A four-state model of the quadrupole moment Θ_zz of sextet MnH₂, bounded by hand

MnH₂ is linear, in the order H–Mn–H along z. It has Mn–H = 1.70 Å. Take the Coulomb Hamiltonian Ĥ of 9 electrons (18 more are frozen) in 8 orbitals: 4σg² 3σu² 1δg² 1πg² 5σg¹ of Hartree–Fock (ROHF) in def2-TZVP, and the virtual combination closest to the MINAO space. A is the quadrupole moment Θ_zz, ½Σq(3z² − r²) over all charges q, about the centre of nuclear charge (in ea₀²).

Keep only the ROHF determinant Φ and the normalized parts 3σu² → 6σg² of ĤΦ, 4σg → 6σg of AΦ and 4σg² → 6σg² of ĤΦ. In that order, rounding defines a finite model. With rows separated by semicolons, the energy above Φ's, in 0.01 Eh, is
H = [0, 6, 0, 5; 6, 78, 13, 17; 0, 13, 49, 2; 5, 17, 2, 91],
and A = −10.178 + 0.1B, with
B = [0, 0, 78, 0; 0, 131, 0, 0; 78, 0, 42, 78; 0, 0, 78, 83].
Enclose ⟨B⟩ in the lowest eigenvector ψ of H, whose eigenvalue is E₀. Bounds are rounded outwards.

The bounds on s² and 2sΔ, and the second proof's energy U, are rounded up before they are used. Widths and the percentage come from the printed numbers.

Without its first row and column, H has Gershgorin discs that start at 78 − 13 − 17 = 48, 49 − 13 − 2 = 34 and 91 − 17 − 2 = 72. By interlacing, its second eigenvalue is at least β = 34. The discs of B give −114 ≤ B ≤ 198. A trial vector with mean energy U and variance σ² is within an angle of ψ whose sine s obeys s² ≤ σ²/(σ² + (β − U)²). If B has mean b and variance Δ² in it, splitting ψ along and across it gives b − 2sΔ − s²(b + 114) ≤ ⟨B⟩ ≤ b + 2sΔ + s²(198 − b).

Φ itself has U = b = 0, σ² = 6² + 5² = 61 and Δ² = 78² = 6084. So s² ≤ 61/(61 + 34²) ≈ 0.0502, 2sΔ ≤ 35.0, and ⟨B⟩ lies in [−41, 45].

First-order perturbation theory gives (1, −6/78, 0/49, −5/91), and 20 times that rounds to v = (20, −2, 0, −1). Then v·v = 405, Hv = (−17, −53, −28, −25) and Bv = (0, −262, 1482, −83), so U = −209/405 ≈ −0.5160, σ² = 4507/405 − U² ≈ 10.862, b = 607/405 ≈ 1.499 and Δ² = 2271857/405 − b² ≈ 5607. So s² ≤ 10.862/(10.862 + 34.516²) ≈ 0.00904, 2sΔ ≤ 14.3, and ⟨B⟩ lies in [−14, 18].

Correcting each entry but the first by its residual over H_ii − U gives (20, −2 + 54/78.5, 28/49.5, −1 + 25.5/91.5), and 5 times that rounds to v = (100, −7, 3, −4). Then v·v = 10074, Hv = (−62, 25, 48, 23) and Bv = (234, −917, 7614, −98), so U = −6323/10074 ≈ −0.627655, σ² = 7302/10074 − U² ≈ 0.33088, b = 53053/10074 ≈ 5.266 and Δ² = 58878245/10074 − b² ≈ 5817. So s² ≤ 0.33088/(0.33088 + 34.628²) ≈ 0.000276, 2sΔ ≤ 2.54, and ⟨B⟩ lies in [2.6, 7.9].

A second proof needs no gap. If H + λB − L is positive, its mean in ψ gives λ⟨B⟩ ≥ L − E₀ ≥ L − U, with U = −0.6276 from the last v. Each L is just under the lowest eigenvalue of H + λB, found numerically, at the best of 12 round λ of each sign. For λ = 0.005 and L = −0.6172 that matrix is [0.6172, 6, 0.39, 5; 6, 79.2722, 13, 17; 0.39, 13, 49.8272, 2.39; 5, 17, 2.39, 92.0322]. Eliminating from the last row up, exactly but shown rounded, leaves [0.34556, 5.07641, 0.26015; 5.07641, 76.13199, 12.55852; 0.26015, 12.55852, 49.76513], then [0.3442, 5.01076; 5.01076, 72.96278], and finally 0.3442 − 5.01076²/72.96278 ≈ 8×10⁻⁵. All pivots are positive, so ⟨B⟩ ≥ (−0.6172 + 0.6276)/0.005 = 2.08.

For λ = −0.005 and L = −0.6553 that matrix is [0.6553, 6, −0.39, 5; 6, 78.0003, 13, 17; −0.39, 13, 49.4453, 1.61; 5, 17, 1.61, 91.2403]. Eliminating from the last row up, exactly but shown rounded, leaves [0.3813, 5.06839, −0.47823; 5.06839, 74.83284, 12.70002; −0.47823, 12.70002, 49.41689], then [0.37667, 5.1913; 5.1913, 71.56896], and finally 0.37667 − 5.1913²/71.56896 ≈ 0.0001. All pivots are positive, so ⟨B⟩ ≤ (−0.6553 + 0.6276)/(−0.005) = 5.54.

The second proof's interval is 1.5 times narrower than the first proof's best. Together they put ⟨B⟩ in [2.6, 5.54], and this model's ⟨A⟩ in [−9.918, −9.624] ea₀². Diagonalization (uncertified) gives E₀ = −0.6330, a second eigenvalue of 43.7 against β = 34, and ⟨B⟩ = 3.804, of whose size the width is 77%. With all ⁶Ag states of these orbitals, ⟨A⟩ would be −9.67; the bounds cover neither the truncation nor the rounding.